46 electrons with spin and two valleys in a two-dimensional parabolic dot

N = 46 electrons with spin and two valleys have H = Σ½(pᵢ² + rᵢ²) + ΣV(rᵢⱼ) on ℝ², in oscillator units, with V = 0.5/r for each of 1035 pair distances r. E is the ground-state energy.

Bounds are rounded outwards (lower ones down, upper ones up), and the constants in the Onsager bound in the safe direction. Gaps come from the printed numbers.

Filling shells gives 4 × 1 + 8 × 2 + 12 × 3 + 16 × 4 + 6 × 5 = 150 for V = 0, of which 149 is internal. Keeping fractions x of the internal kinetic energy and y of the trap leaves 149√(xy).

Tangent: convexity in r² gives 1/r ≥ 3/(2 × 3.3) − r²/(2 × 3.3³). Over 1035 pairs that uses 46 × 0.5/3.3³ = 0.64001 of the trap, so E ≥ 1 + 149√0.35999 + 776.25/3.3, at least 325.62.

Pairs: give them 0.15 of the kinetic energy and 0.69 of the trap, as 0.3p²/46 + 0.69r²/92 + 0.5/r each. Its levels are certified to be at least 0.2451 if even and 0.2457 if odd, and the Young diagram [4¹¹,2] allows the most even pairs, (1035 − 175)/2 = 430. So E ≥ 1 + 149√(0.85 × 0.31) + 430 × 0.2451 + 605 × 0.2457 ≥ 331.52. Giving them everything, as Hall and Post do, yields 315.98.

Onsager: centre a countercharge 46 on the centre of mass, ρ = 0, with surface density ∝ √(4.25² − ρ²). In the plane its potential is at least 34.5π(1 − ρ²/36.125)/4.25, and its self-energy is 634.8π/4.25. Spreading each electron on a sphere of radius 4.25/√138 costs at most √138/4.25. As field energy is positive, ΣV + 0.70595 × ½Σρᵢ² ≥ 0.5 × (703.864 − 127.148) up to rounding, so E ≥ 1 + 149√0.29405 + 288.358, at least 370.15.

From above, average the C(20, 6) determinants of least quanta at internal frequency Ω. By relative quanta q, with 1/r in units of √(πΩ/2):
q | pairs | ⟨1/r⟩ | product
0 | 343695/2432 | 1 | 141.322
1 | 5335/19 | 1/2 | 140.395
2 | 49293/304 | 1/2 | 81.074
3 | 66035/304 | 3/8 | 81.458
4 | 114315/1216 | 3/8 | 35.253
5 | 14445/152 | 5/16 | 29.698
6 | 2163/76 | 5/16 | 8.894
7 | 4515/304 | 35/128 | 4.061
8 | 2835/2432 | 35/128 | 0.319
The sum is 522.474, so the energy is 1 + 74.5(Ω + 1/Ω) + 327.412√Ω, and Ω = 0.49 gives E ≤ 418.74.

Relative to the shift 418.74 − 150, the gaps are 35% for the tangent, 32% for pairs and 18% for Onsager, so 370.15 ≤ E ≤ 418.74.

For other N:
N | free | tangent point | tangent bound | radius | Onsager | Ω | upper
23 | 53 | 2.7 | 104.80 | 3.5 | 112.08 | 0.54 | 132.68
45 | 145 | 3.3 | 314.05 | 4.25 | 356.38 | 0.49 | 403.69
47 | 155 | 3.35 | 337.31 | 4.3 | 384.08 | 0.49 | 433.97
92 | 420 | 4.05 | 1008.54 | 5.2 | 1205.16 | 0.45 | 1317.86